Bose–Hubbard model on the hyperkagome lattice at fixed chemical potential: moment bootstrap

Each site of the infinite hyperkagome lattice (corner-sharing triangles in three dimensions) holds any number of bosons, n = b†b. A site has 4 neighbours.
H = −Σ_⟨ij⟩ (b_i†b_j + h.c.) + 4 Σ n_i(n_i − 1) − 5 Σ n_i.
Bound e, the lowest energy per site over all particle numbers.

Bounds and proved ranges are rounded outwards (lower ends down, upper ends up). Gaps come from the rounded bounds.

For a first lower bound, dropping (b_i − b_j)†(b_i − b_j) ≥ 0 from every bond leaves 4n(n − 1) − 9n on each site. For n = 0, 1, 2, … this convex function starts 0, −9, −10, −3, 12, so e ≥ −10.

Trial states give the upper bounds −7.254 from a mean-field product with ⟨n⟩ = 1.44 and |⟨b⟩| = 1.08; −7.325 from a product of clusters of 3 sites.

The bootstrap works with the moments of a large periodic lattice's ground state, which stays a ground state when averaged over the space group, complex conjugation and the global phase. Let 1 be a neighbour of site 0, and average over the choices. Then
e = −5⟨n⟩ + 4⟨b†²b²⟩ − 4⟨b₀†b₁⟩.
Minimizing this under constraints that the ground state obeys gives a lower bound. For any operators O, the matrix ⟨O†O′⟩ is positive (positivity), and ⟨[H, O]⟩ = 0 (stationarity). As no O can lower the energy, the matrix G(O, O′) = ½⟨O†[H, O′] + O′†[H, O]⟩ is positive too (stability). For example,
G(b, b) = 5⟨n⟩ − 8⟨b†²b²⟩ + 4⟨b₀†b₁⟩
G(b†, b†) = −5 + 11⟨n⟩ + 8⟨b†²b²⟩ − 4⟨b₀†b₁⟩
G(n, n) = 4⟨b₀†b₁⟩
G(b², b²) = 2⟨b†²b²⟩ − 16⟨b†³b³⟩ + 8⟨b₀†²b₀b₁⟩
G(b†b², b†b²) = −3⟨b†²b²⟩ − 19⟨b†³b³⟩ − 8⟨b†⁴b⁴⟩ + 8⟨b₀†²b₀b₁⟩ + 4⟨b₀†³b₀²b₁⟩
G(b†², b†²) = −4 + 88⟨n⟩ + 94⟨b†²b²⟩ + 16⟨b†³b³⟩ − 16⟨b₀†b₁⟩ − 8⟨b₀†²b₀b₁⟩
G(b, b†b²) = −3⟨b†²b²⟩ − 8⟨b†³b³⟩ + 4⟨b₀†²b₀b₁⟩

The first rung is positivity for the operators 1, b₀², b₀³, and b, b† and n on site 0 and its 4 neighbours. Later rungs add stationarity and stability, which grow with the moments in use, and these groups of operators with their adjoints (not counting any that the first rung has):
hops (8 operators): b_i†b_j, n_j on bonds at site 0
far (48 operators): b within three steps
two-step (28 operators): b_i†b_k for two-step paths that contain site 0, other than the hops
cubics (42 operators): b_i, n_i b_i, n_i b_j, b_i†b_j² on the hops' bonds
pairs (17 operators): b_i², b_i b_j there
quartics (25 operators): b_i†²b_i², b_i†²b_i b_j, n_i n_j there
integers: ⟨O†(n₀ − m)(n₀ − m − 1)O′⟩ is positive, for m = 0…3 and O of degree 2 or less
Each dual certificate is checked in interval arithmetic. Its residual is controlled by a priori bounds ⟨b†ᵏbᵏ⟩ ≤ 2.2, 2.4, 2.0, 1.9, … for k = 1, 2, …, which follow from G(bᵏ, bᵏ) ≥ 0.

Each row keeps the earlier constraints. Where there was a choice, the first column shows the gap that each candidate would leave, and the best was taken. Gaps to −7.325 are relative to the size of the best trial state's hopping energy, which is 4.68.
gap if added | added | moments | largest matrix | e ≥ | gap | seconds (other candidates excluded)
– | first rung | 9 | 6 | −10.563 | 69% | 0.03
– | stationarity and stability | 15 | 6 | −10.563 | 69% | 0.04
hops 15%, far 69%, two-step 24%, cubics 18%, pairs 69%, quartics 49%, integers 57%* | hops | 58 | 14 | −8.043 | 15% | 0.07
far 15%, two-step 12%, cubics 11%, pairs 12%, quartics 9.1%, integers 15% | quartics | 154 | 39 | −7.750 | 9.1% | 0.2
far 9.1%, two-step 6.7%, cubics 8.5%, pairs 9.1%, integers 8.7% | two-step | 370 | 67 | −7.640 | 6.7% | 0.6
far 6.7%, cubics 6.1%, pairs 6.7%, integers 6.5% | cubics | 511 | 67 | −7.609 | 6.1% | 1
far 4.9%, pairs 6.0%, integers 5.9% | far | 1022 | 67 | −7.555 | 4.9% | 7
pairs 4.9%, integers 4.8% | integers | 1035 | 67 | −7.549 | 4.8% | 6
– | pairs | 1035 | 67 | −7.549 | 4.8% | 7
The last rung has 125 stationarity equations. Its gap is 9.1% without stability, 7.2% without quartics, 6.4% without cubics, 6.4% without hops, 5.9% without two-step, 5.9% without far, 5.0% without stationarity, 4.9% without integers and still 4.8% without pairs. An asterisk means that the solver stalled short of the optimum, and the entry is the best that was certified with those constraints or some of them.

Some optimal moments of the first and last rungs follow. They are uncertified, and quantities at an optimum use their unrounded values. Extremizing a moment on the last rung, with the energy held below the best trial state's, proves a range for it. A dash marks a first-rung moment that isn't in e, or a range that wasn't calculated.
moment | first rung | last rung | proved range
⟨n⟩ | 1.62 | 1.45 | 1.33 to 1.57
⟨b†²b²⟩ | 1.02 | 1.12 | 0.85 to 1.37
⟨b₀†b₁⟩ | 1.62 | 1.19 | 1.01 to 1.29
⟨n₀n₁⟩ | – | 2.033 | –
⟨b†³b³⟩ | – | 0.360 | –
At the last optimum, G(b, b†b²)² ≤ G(b, b) G(b†b², b†b²) reads 1.04² ≤ 3.06 × 2.12. The density is strictly between 1 and 2, which excludes a Mott insulator of integer filling. In all, −7.549 ≤ e ≤ −7.325. Fitted to the last rung's moments, the operator A ≈ b₀ + 0.95n₀b₀ − 0.43 Σ_j b_j + 0.068n₀ Σ_j b_j − 0.15 Σ_j n_j b_j has ⟨A†A⟩ = 0.0062 before rounding, against 1.5 for its first term alone, so its square is a nearly tight constraint.

With stationarity, stability, hops, quartics and two-step added, at other chemical potentials:
coefficient of Σ n | e ≥ | trial state's e | ⟨n⟩
−1 | −2.87 | −2.58 | 0.66 to 1.09
−3 | −4.98 | −4.69 | 0.92 to 1.35
−7 | −10.84 | −10.47 | 1.47 to 1.88
−9 | −14.55 | −14.15 | 1.73 to 2.13